Classical Heisenberg spins on the lattice of A15 chains, with J₁, J₂, J₃, J₄ and J₄′

The infinite lattice of A15 chains has sites (0,2,−1), (2,−1,0), (2,1,0), (0,2,1), (−1,0,2), (1,0,2), repeated with periods (4,0,0), (0,4,0) and (0,0,4), with metric R² = x² + y² + z². Each site has a classical unit vector S in three dimensions, and H = Σ J Sᵢ·Sⱼ, counting each pair once, with couplings labelled by symmetry class.

class | R² | example | pairs per site
1 | 4 | (2,−1,0) to (2,1,0) | 1
2 | 6 | (2,1,0) to (0,2,1) | 4
3 | 14 | (−2,1,0) to (1,0,2) | 8
4 | 16 | (−2,1,0) to (2,1,0), no site at its midpoint | 2
4′ | 16 | (2,−3,0) to (2,1,0), a site at its midpoint | 1

Bound the ground-state energy per site, E₀, for (J₁, J₂, J₃, J₄, J₄′) = (3, 1, 1, 2, 1), (−5, −4, 5, −3, 5), (10, 1, 4, −8, 10) and (3, 1, 1, −1, 1).

Decimal bounds are rounded outwards (lower ones down, upper ones up). The field that saturates the spins is rounded up, and gaps come from the printed bounds.

The Luttinger–Tisza method relaxes |S| = 1 on every site to ⟨|S|²⟩ = 1 on average. The energy is then a quadratic form in Fourier modes, so E₀ ≥ min λ(k), where λ is the lowest eigenvalue of Λ = ½ Σ J e^(ik·r), summed over the separations r from one sublattice to another. Here k·r = ux + vy + wz, and the sublattices are those of (0,2,1), (1,0,2), (2,1,0), (0,2,−1), (2,−1,0) and (−1,0,2). The nonzero upper entries are
Λ₁₁ = Λ₄₄ = J₄(cos 4u + cos 4v) + J₄′ cos 4w
Λ₁₂ = (1/2)J₂(e^(i(u+2v+w)) + e^(i(u−2v+w))) + (1/2)J₃(e^(i(u+2v−3w)) + e^(i(u−2v−3w)) + e^(i(−3u+2v+w)) + e^(i(−3u−2v+w)))
Λ₁₃ = (1/2)J₂(e^(i(2u−v−w)) + e^(i(−2u−v−w))) + (1/2)J₃(e^(i(2u+3v−w)) + e^(i(2u−v+3w)) + e^(i(−2u+3v−w)) + e^(i(−2u−v+3w)))
Λ₁₄ = J₁ cos 2w
Λ₁₅ = Λ₃₄ = (1/2)J₂(e^(i(2u+v−w)) + e^(i(−2u+v−w))) + (1/2)J₃(e^(i(2u+v+3w)) + e^(i(2u−3v−w)) + e^(i(−2u+v+3w)) + e^(i(−2u−3v−w)))
Λ₁₆ = Λ₂₄ = (1/2)J₂(e^(i(−u+2v+w)) + e^(i(−u−2v+w))) + (1/2)J₃(e^(i(3u+2v+w)) + e^(i(3u−2v+w)) + e^(i(−u+2v−3w)) + e^(i(−u−2v−3w)))
Λ₂₂ = Λ₆₆ = J₄(cos 4v + cos 4w) + J₄′ cos 4u
Λ₂₃ = Λ₅₆ = (1/2)J₂(e^(i(u+v+2w)) + e^(i(u+v−2w))) + (1/2)J₃(e^(i(u−3v+2w)) + e^(i(u−3v−2w)) + e^(i(−3u+v+2w)) + e^(i(−3u+v−2w)))
Λ₂₅ = Λ₃₆ = (1/2)J₂(e^(i(u−v+2w)) + e^(i(u−v−2w))) + (1/2)J₃(e^(i(u+3v+2w)) + e^(i(u+3v−2w)) + e^(i(−3u−v+2w)) + e^(i(−3u−v−2w)))
Λ₂₆ = J₁ cos 2u
Λ₃₃ = Λ₅₅ = J₄(cos 4u + cos 4w) + J₄′ cos 4v
Λ₃₅ = J₁ cos 2v
Λ₄₅ = (1/2)J₂(e^(i(2u+v+w)) + e^(i(−2u+v+w))) + (1/2)J₃(e^(i(2u+v−3w)) + e^(i(2u−3v+w)) + e^(i(−2u+v−3w)) + e^(i(−2u−3v+w)))
Λ₄₆ = (1/2)J₂(e^(i(−u+2v−w)) + e^(i(−u−2v−w))) + (1/2)J₃(e^(i(3u+2v−w)) + e^(i(3u−2v−w)) + e^(i(−u+2v+3w)) + e^(i(−u−2v+3w)))

Symmetric points of the zone, with some exact eigenvalues, are:
k₁ = (0°, 0°, 0°): J₁ − 2J₂ − 4J₃ + 2J₄ + J₄′ (×2), 2J₄ + J₄′ − J₁ (×3), J₁ + 4J₂ + 8J₃ + 2J₄ + J₄′
k₂ = (45°, 0°, 0°): J₄′ − J₁ (×2), and four more
k₃ = (45°, 45°, 0°): 2J₂ − 4J₃ − J₄′, J₄′ − J₁ − 2J₄, −J₄′ (×2), J₁ − 2J₄ + J₄′, 4J₃ − 2J₂ − J₄′
k₄ = (45°, 45°, 45°): −2J₄ − J₄′ (×6)

For (3, 1, 1, 2, 1), in terms of each class's mean C = ⟨Sᵢ·Sⱼ⟩, the energy per site is E = 3C₁ + 4C₂ + 8C₃ + 4C₄ + C₄′ ≥ −20. A squared sum of the spins a, b, c, … of a cluster is never negative, and averaging it over the cluster's symmetry images constrains these means. Brackets give the classes of its pairs. Elaborate squares can do better than simple ones, but are listed only where they match the best bound from λ.
On the 6-site cluster a (1,0,−2), b (−2,−1,0), c (−2,1,0), d (0,−2,1), e (0,2,1), f (1,0,2) [bc in class 1; bd, ce, df, ef in 2; ab, ac, ad, ae, be, bf, cd, cf in 3; af, de in 4], ⟨|a + b + c + d + e + f|²⟩ = 6 + 2C₁ + 8C₂ + 16C₃ + 4C₄, so L₁ = 3 + C₁ + 4C₂ + 8C₃ + 2C₄ ≥ 0.
On the straight row a (2,−1,0), b (2,1,0), c (2,3,0) [ab, bc in 1; ac in 4′], L₂ = ⟨|a + b + c|²⟩ = 3 + 4C₁ + 2C₄′ ≥ 0. So E + 13/2 = L₁ + (1/2)L₂ + 2(1 + C₄) ≥ 0.
In floating point, λ = 2, −2, −6, −5 at the symmetric points. The least found is −49/8, at k = (45°, 45°, 20.7°). A grid of N steps along each reciprocal period misses at most B(2π/N)²/8, where B sums bounds on Λ's second derivatives in those phases. With B = 117/8, the grids N = 8, 64, 8192 (refined only where needed, in interval arithmetic) have the least λ = −6.1213, −6.1248, −49/8, and so prove E₀ ≥ −7.3, −6.143, −6.1251, in 3 s. The eigenvector there would need |S|² = (3, 0, 0, 3, 0, 0) on the sublattices.
Coplanar spins at azimuth k·r + φ on the site at r (one φ for each sublattice), with k = (53.8°, 42.5°, 36.2°), φ = (0°, 90°, −7.4°, 165.2°, 172.6°, 75.2°), all at polar angle 90° (as whenever none is given), have C = (−0.2239, 0.0872, −0.1094, −0.8730, −0.8730) and E ≤ −5.5631. Noncoplanar spins, optimized in the 24-site cell with periods (4,4,4), (4,−4,4), (−4,4,4) (directions not listed), have C = (−1, 0, 0, −1, 1) and E = −6. So −6.1251 ≤ E₀ ≤ −6. Relative to the size of the upper bound, the gaps were 233% (bonds), 8.3% (squares) and 2.1% (Luttinger–Tisza). The lower bound used only ⟨|S|²⟩ = 1, so it holds for every mode. The uniform mode has eigenvalue 20, so at magnetization M, E ≥ −6.1251 + 26.1251M², and a field h ≥ 52.26, which adds −hM, saturates the spins.

For (−5, −4, 5, −3, 5), E = −5C₁ − 16C₂ + 40C₃ − 6C₄ + 5C₄′ ≥ −72.
On (0,2,−1), (−2,−1,0), (1,0,2) [all pairs in class 3], ⟨|a + b + c|²⟩ = 3 + 6C₃, so L₃ = 1 + 2C₃ ≥ 0.
On (−2,1,0), (0,2,1), (1,0,2) [ab, bc in 2; ac in 3], L₄ = ⟨|a − b + c|²⟩ = 3 − 4C₂ + 2C₃ ≥ 0.
On the tetrahedron a (2,−1,0), b (2,1,0), c (1,0,2), d (3,0,2) [ab, cd in 1; ac, ad, bc, bd in 2], ⟨|c + d − a − b|²⟩ = 4 + 4C₁ − 8C₂, so L₅ = 1 + C₁ − 2C₂ ≥ 0.
On a (−2,1,0), b (2,1,0), c (−1,0,2), d (1,0,2) [cd in 1; ac, bd in 2; ad, bc in 3; ab in 4], ⟨|b + c − a − d|²⟩ = 4 − 2C₁ − 4C₂ + 4C₃ − 2C₄, so L₆ = 2 − C₁ − 2C₂ + 2C₃ − C₄ ≥ 0. So E + 33 = (27/2)L₃ + (1/2)L₄ + L₅ + 6L₆ + 5(1 + C₄′) ≥ 0.
Here λ = −18, −15.2082, −33, 1 at the symmetric points. The least found is −33, at k₃.
Coplanar spins with k = (27.4°, 27.4°, 0°), φ = (0°, −128.9°, 128.9°, 0°, −128.9°, 128.9°) have C = (0.252124, 0.202865, −0.412160, 0.109699, 0.109699) and E ≤ −21.1025. Coplanar spins with k = (0°, 45°, 45°), φ = (0°, 180°, 90°, 90°, 0°, 180°) and polar angles (107.9°, 0°, 107.9°, 107.9°, 107.9°, 0°) have C = (0.39631, 0.12843, −0.47526, 0.39631, −0.20738) and E ≤ −26.4615. Noncoplanar spins, optimized in the 24-site cell with periods (4,4,4), (4,−4,4), (−4,4,4) (directions not listed), have C = (0, 1/2, −1/2, 0, −1) and E = −33. So E₀ = −33. The gaps were 118% (bonds) and 0 (squares).

For (10, 1, 4, −8, 10), E = 10C₁ + 4C₂ + 32C₃ − 16C₄ + 10C₄′ ≥ −72.
On a (0,2,−1), b (2,−1,0), c (2,1,0), d (0,2,1), e (−1,0,2) [ad, bc in 1; ac, cd, de in 2; ab, ae, bd, be, ce in 3], L₇ = ⟨|a + b + c + d + e|²⟩ = 5 + 4C₁ + 6C₂ + 10C₃ ≥ 0.
On the tetrahedron a (0,−2,−1), b (−2,1,0), c (2,1,0), d (1,0,2) [cd in 2; ab, ac, ad, bd in 3; bc in 4], L₈ = ⟨|a + 2b − c + d|²⟩ = 7 − 2C₂ + 8C₃ − 4C₄ ≥ 0.
On the tetrahedron a (2,−1,0), b (2,1,0), c (−1,0,2), d (3,0,2) [ab in 1; ad, bd in 2; ac, bc in 3; cd in 4′], L₉ = ⟨|a + b + 2c + d|²⟩ = 7 + 2C₁ + 4C₂ + 8C₃ + 4C₄′ ≥ 0. So E + 2974/75 = (109/75)L₂ + (4/25)L₇ + (152/75)L₈ + (133/75)L₉ + (592/75)(1 − C₄) ≥ 0.
Here λ = −16, −26.0868, −24, 6 at the symmetric points. The least found is −27.3401, at k = (36.8°, 0°, 0°). With B = 273/4, the grids N = 8, 64, 8192 have the least λ = −27.1745, −27.3393, −27.34008, and so prove E₀ ≥ −32.5, −27.422, −27.3401, in 2 s. The eigenvector there would need |S|² = (0.004, 2.992, 0.004, 0.004, 0.004, 2.992) on the sublattices.
Coplanar spins with k = (0°, −11°, 11°), φ = (0°, −149.8°, 0°, 135.2°, 135.2°, −75°) have C = (−0.35121, 0.00395, −0.28438, 0.81289, 0.81289) and E ≤ −17.4738. Noncoplanar spins with k = (38.4°, 0°, 38.4°), φ = (0°, −122.4°, 118.8°, −122.4°, 118.8°, 0°) and polar angles (90°, 90°, 178.4°, 90°, 1.6°, 90°) have C = (−0.414385, 0.283986, −0.307576, 0.367603, −0.263808) and E ≤ −21.3700. Noncoplanar spins, optimized in the 24-site cell with periods (4,0,4), (4,0,−4), (0,8,0) (directions not listed), have C = (0.000692, 0.317797, −0.332987, 1/3, −0.998616) and E ≤ −24.6969. So −27.3401 ≤ E₀ ≤ −24.6969. The gaps were 192% (bonds), 61% (squares) and 11% (Luttinger–Tisza).

For (3, 1, 1, −1, 1), E = 3C₁ + 4C₂ + 8C₃ − 2C₄ + C₄′ ≥ −18.
On a (−2,1,0), b (2,1,0), c (2,3,0), d (−1,0,2), e (1,4,2) [bc in 1; ad, ce in 2; bd, be in 3; ab in 4; ac, de in a further class 5′, with R² = 20; ae, cd in a further class 6, with R² = 22], ⟨|2b + c + d + e − a|²⟩ = 8 + 4C₁ + 8C₃ − 4C₄, so L₁₀ = 2 + C₁ + 2C₃ − C₄ ≥ 0.
On a (2,−1,0), b (2,1,0), c (0,2,1), d (−1,0,2), e (3,0,2) [ab in 1; ae, bc, be, cd in 2; ac, ad, bd, ce in 3; de in 4′], L₁₁ = ⟨|a + b + c + d + e|²⟩ = 5 + 2C₁ + 8C₂ + 8C₃ + 2C₄′ ≥ 0. So E + 13/2 = 2L₁₀ + (1/2)L₁₁ ≥ 0.
Here λ = −4, −3.5311, −3, 1 at the symmetric points. The least found is −4.4050, at k = (18.3°, 18.3°, 0°). With B = 27/2, the grids N = 8, 64, 8192 have the least λ = −4.3775, −4.4050, −4.4050, and so prove E₀ ≥ −5.5, −4.422, −4.4051, in 9 s. The eigenvector there would need |S|² = (0.08, 1.46, 1.46, 0.08, 1.46, 1.46) on the sublattices.
Coplanar spins with k = (0°, −6.4°, 6.4°), φ = (0°, −102°, 0°, 123.7°, 123.7°, −134.4°) have C = (−0.07926, −0.12412, −0.31584, 0.93456, 0.93456) and E ≤ −4.1955. Noncoplanar spins with k = (0°, 17.3°, 17.3°), φ = (0°, −99.9°, 160.2°, 160.2°, 0°, −99.9°) and polar angles (90°, 16.3°, 90°, 90°, 90°, 163.7°) have C = (−0.79713, 0.08948, −0.15990, 0.76810, 0.57007) and E ≤ −4.2788. So −4.4051 ≤ E₀ ≤ −4.2788. The gaps were 321% (bonds), 52% (squares) and 3.0% (Luttinger–Tisza).